Chiral 4-state clock chain, with J₁, J₂, J₃ and D₃

An infinite chain has angles φ that are multiples of 90°. The energy is the sum over i of w = J₁·cos(φᵢ − φᵢ₋₁) + J₂·cos(φᵢ − φᵢ₋₂) + J₃·cos(φᵢ − φᵢ₋₃) + D₃·cos(φᵢ − φᵢ₋₃ − 90°). Bound the least energy per site, E₀, over all sequences, for (J₁, J₂, J₃, D₃) = (−9, 1, −4, −8), (−2, −1, 1, 1) and (2, 1, −1, −2).

Only the turns φᵢ − φᵢ₋₁ matter. Write each as a digit, in units of 90°. A sequence is a walk v → v′ on 16 states, the last two symbols, and w(x) is the cost of appending x. For any function u, u(v′) − u(v) telescopes, so E₀ ≥ min [w + u(v′) − u(v)] over all steps. Any cycle's mean cost is an upper bound, and the best u reaches the minimum mean cycle.

For (−9, 1, −4, −8), no step is cheaper than appending 0 to 32, so E₀ ≥ −9 − 1 − 8 = −18. Let fₖ(v) = min [w + fₖ₋₁(v′)], with f₀ = 0, be the least cost of k steps from v.

v | w(0) | w(1) | w(2) | w(3) | f₁ | f₂ | f₃ | f₄
00 | −12 | −8 | 12 | 8 | −12 | −25 | −41 | −53
01 | −17 | 3 | 17 | −3 | −17 | −33 | −45 | −58
02 | −6 | 8 | 6 | −8 | −8 | −25 | −29 | −46
03 | −1 | −3 | 1 | 3 | −3 | −17 | −32 | −44
10 | −16 | 4 | 16 | −4 | −16 | −28 | −41 | −57
11 | −5 | 7 | 5 | −7 | −7 | −21 | −33 | −46
12 | −2 | −4 | 2 | 4 | −4 | −13 | −21 | −34
13 | −13 | −7 | 13 | 7 | −13 | −20 | −36 | −50
20 | −4 | 8 | 4 | −8 | −8 | −16 | −29 | −45
21 | −1 | −5 | 1 | 5 | −5 | −17 | −29 | −42
22 | −14 | −8 | 14 | 8 | −14 | −22 | −30 | −43
23 | −17 | 5 | 17 | −5 | −17 | −21 | −38 | −54
30 | 0 | −4 | 0 | 4 | −4 | −21 | −37 | −49
31 | −13 | −9 | 13 | 9 | −13 | −29 | −41 | −54
32 | −18 | 4 | 18 | −4 | −18 | −26 | −34 | −47
33 | −5 | 9 | 5 | −9 | −9 | −18 | −27 | −42

Cutting the walk into free pieces of k steps gives E₀ ≥ min fₖ/k = −18, −33/2, −15, −29/2. Karp's algorithm finds the cycle (001), which gives E₀ ≤ −41/3, leaving gaps of 15%, 10%, 4.8%, 3.0%. Gaps are relative to the full range of the energy per site, from the minimum to the maximum mean cycle, 28. Take u = min [fₖ + (41/3)k] over k = 0 to 4. Then no excess Δ = w + u(v′) − u(v) + 41/3 is negative:

v | u | Δ(0) | Δ(1) | Δ(2) | Δ(3)
00 | 0 | 5/3 | 0 | 77/3 | 65/3
01 | −17/3 | 0 | 67/3 | 109/3 | 49/3
02 | 0 | 23/3 | 65/3 | 58/3 | 7/3
03 | 0 | 38/3 | 9 | 31/3 | 50/3
10 | −7/3 | 0 | 43/3 | 32 | 12
11 | 0 | 19/3 | 62/3 | 56/3 | 20/3
12 | 0 | 35/3 | 29/3 | 46/3 | 43/3
13 | 0 | 2/3 | 5 | 67/3 | 62/3
20 | 0 | 29/3 | 16 | 53/3 | 17/3
21 | 0 | 31/3 | 26/3 | 44/3 | 56/3
22 | −1/3 | 0 | 6 | 83/3 | 56/3
23 | −10/3 | 0 | 61/3 | 89/3 | 12
30 | 0 | 41/3 | 4 | 41/3 | 53/3
31 | −5/3 | 0 | 19/3 | 85/3 | 73/3
32 | −13/3 | 0 | 22 | 107/3 | 32/3
33 | 0 | 26/3 | 21 | 43/3 | 14/3

Δ vanishes along 01 → 10 → 00 → 01, which repeats (001), so E₀ = (2J₁ + J₂ + 3D₃)/3 = −41/3. No other cycle ties. A cheapest fault, …(001) 0001 (001)…, pays 5/3 on 00 → 00. Now vary D₃ alone. As E₀ is concave, certificates at the crossings and limits (not shown) prove the whole table.

a ground state | E₀ | range
(001) | (3D₃ − 17)/3 | D₃ ≤ −19/3
(0) | −12 | −19/3 ≤ D₃ ≤ 19/3
(003) | (−17 − 3D₃)/3 | D₃ ≥ 19/3

For (−2, −1, 1, 1), no step is cheaper than appending 0 to 20, so E₀ ≥ −2 − 1 − 1 = −4.

v | w(0) | w(1) | w(2) | w(3) | f₁ | f₂ | f₃ | f₄
00 | −2 | 1 | 2 | −1 | −2 | −4 | −8 | −10
01 | −1 | 0 | 1 | 0 | −1 | −3 | −5 | −7
02 | −2 | −1 | 2 | 1 | −2 | −6 | −8 | −10
03 | −3 | 0 | 3 | 0 | −3 | −7 | −9 | −11
10 | −2 | −1 | 2 | 1 | −2 | −4 | −6 | −10
11 | −3 | 0 | 3 | 0 | −3 | −5 | −7 | −9
12 | −2 | 1 | 2 | −1 | −2 | −6 | −8 | −10
13 | −1 | 0 | 1 | 0 | −1 | −5 | −7 | −9
20 | −4 | −1 | 4 | 1 | −4 | −6 | −8 | −12
21 | −3 | 2 | 3 | −2 | −3 | −5 | −7 | −9
22 | 0 | 1 | 0 | −1 | −1 | −4 | −6 | −8
23 | −1 | −2 | 1 | 2 | −2 | −5 | −7 | −9
30 | −4 | 1 | 4 | −1 | −4 | −6 | −8 | −12
31 | −1 | 2 | 1 | −2 | −2 | −3 | −7 | −9
32 | 0 | −1 | 0 | 1 | −1 | −4 | −6 | −8
33 | −3 | −2 | 3 | 2 | −3 | −7 | −9 | −11

So E₀ ≥ min fₖ/k = −4, −7/2, −3, −3. Karp's algorithm finds the cycle (003), which gives E₀ ≤ −8/3, leaving gaps of 29%, 18%, 7.1%, 7.1%. Gaps are relative to the full range, 14/3. Take u = min [fₖ + (8/3)k] over k = 0 to 4. Then no excess Δ = w + u(v′) − u(v) + 8/3 is negative:

v | u | Δ(0) | Δ(1) | Δ(2) | Δ(3)
00 | 0 | 2/3 | 11/3 | 4 | 0
01 | 0 | 5/3 | 7/3 | 3 | 8/3
02 | −2/3 | 0 | 2 | 16/3 | 13/3
03 | −5/3 | 0 | 13/3 | 22/3 | 8/3
10 | 0 | 2/3 | 5/3 | 4 | 2
11 | −1/3 | 0 | 8/3 | 16/3 | 3
12 | −2/3 | 0 | 4 | 16/3 | 7/3
13 | 0 | 1/3 | 8/3 | 11/3 | 1
20 | −4/3 | 0 | 3 | 22/3 | 10/3
21 | −1/3 | 0 | 14/3 | 16/3 | 1
22 | 0 | 4/3 | 10/3 | 8/3 | 5/3
23 | 0 | 1/3 | 2/3 | 11/3 | 3
30 | −4/3 | 0 | 5 | 22/3 | 4/3
31 | 0 | 5/3 | 13/3 | 3 | 2/3
32 | 0 | 4/3 | 4/3 | 8/3 | 11/3
33 | −5/3 | 0 | 7/3 | 22/3 | 14/3

Δ vanishes along 03 → 30 → 00 → 03, which repeats (003), so E₀ = (2J₁ + J₂ − 3D₃)/3 = −8/3. No other cycle ties. A cheapest fault, …(003) 0003 (003)…, pays 2/3 on 00 → 00. Now vary J₂ alone.

a ground state | E₀ | range
(0) | J₂ − 1 | J₂ ≤ −2
(003) | (J₂ − 7)/3 | −2 ≤ J₂ ≤ 1
(1) | −1 − J₂ | J₂ ≥ 1

For (2, 1, −1, −2), no step is cheaper than appending 2 to 30, so E₀ ≥ −2 − 1 − 2 = −5.

v | w(0) | w(1) | w(2) | w(3) | f₁ | f₂ | f₃ | f₄
00 | 2 | −2 | −2 | 2 | −2 | −4 | −6 | −10
01 | 0 | 0 | 0 | 0 | 0 | −3 | −6 | −9
02 | 2 | 2 | −2 | −2 | −2 | −4 | −8 | −11
03 | 4 | 0 | −4 | 0 | −4 | −5 | −9 | −11
10 | 1 | 1 | −1 | −1 | −1 | −5 | −6 | −10
11 | 3 | 1 | −3 | −1 | −3 | −6 | −8 | −12
12 | 3 | −1 | −3 | 1 | −3 | −5 | −9 | −12
13 | 1 | −1 | −1 | 1 | −1 | −4 | −7 | −10
20 | 4 | 2 | −4 | −2 | −4 | −6 | −8 | −12
21 | 4 | −2 | −4 | 2 | −4 | −7 | −9 | −13
22 | 0 | −2 | 0 | 2 | −2 | −6 | −9 | −11
23 | 0 | 2 | 0 | −2 | −2 | −5 | −8 | −11
30 | 5 | −1 | −5 | 1 | −5 | −7 | −9 | −13
31 | 1 | −3 | −1 | 3 | −3 | −6 | −9 | −11
32 | −1 | 1 | 1 | −1 | −1 | −5 | −7 | −9
33 | 3 | 3 | −3 | −3 | −3 | −6 | −9 | −12

So E₀ ≥ min fₖ/k = −5, −7/2, −3, −13/4. Karp's algorithm finds the cycle (3), which gives E₀ ≤ −3, leaving gaps of 30%, 7.5%, 0, 3.8%. Gaps are relative to the full range, 20/3. Take u = min [fₖ + 3k] over k = 0 to 4. Then no excess Δ = w + u(v′) − u(v) + 3 is negative:

v | u | Δ(0) | Δ(1) | Δ(2) | Δ(3)
00 | 0 | 5 | 1 | 1 | 4
01 | 0 | 3 | 3 | 3 | 3
02 | 0 | 4 | 4 | 1 | 1
03 | −1 | 6 | 4 | 0 | 4
10 | 0 | 4 | 4 | 2 | 1
11 | 0 | 6 | 4 | 0 | 2
12 | 0 | 5 | 1 | 0 | 4
13 | 0 | 2 | 2 | 2 | 4
20 | −1 | 8 | 6 | 0 | 1
21 | −1 | 8 | 2 | 0 | 6
22 | 0 | 2 | 0 | 3 | 5
23 | 0 | 1 | 5 | 3 | 1
30 | −2 | 10 | 4 | 0 | 5
31 | 0 | 4 | 0 | 2 | 6
32 | 0 | 1 | 3 | 4 | 2
33 | 0 | 4 | 6 | 0 | 0

Δ vanishes along 33 → 33, which repeats (3), so E₀ = D₃ − J₂ = −3. The only other such cycle, (122), shares no state with it, so there is no residual entropy. Now vary D₃ alone.

a ground state | E₀ | range
(3) | D₃ − 1 | D₃ ≤ −1
(022) | −2 | −1 ≤ D₃ ≤ 1
(1) | −1 − D₃ | D₃ ≥ 1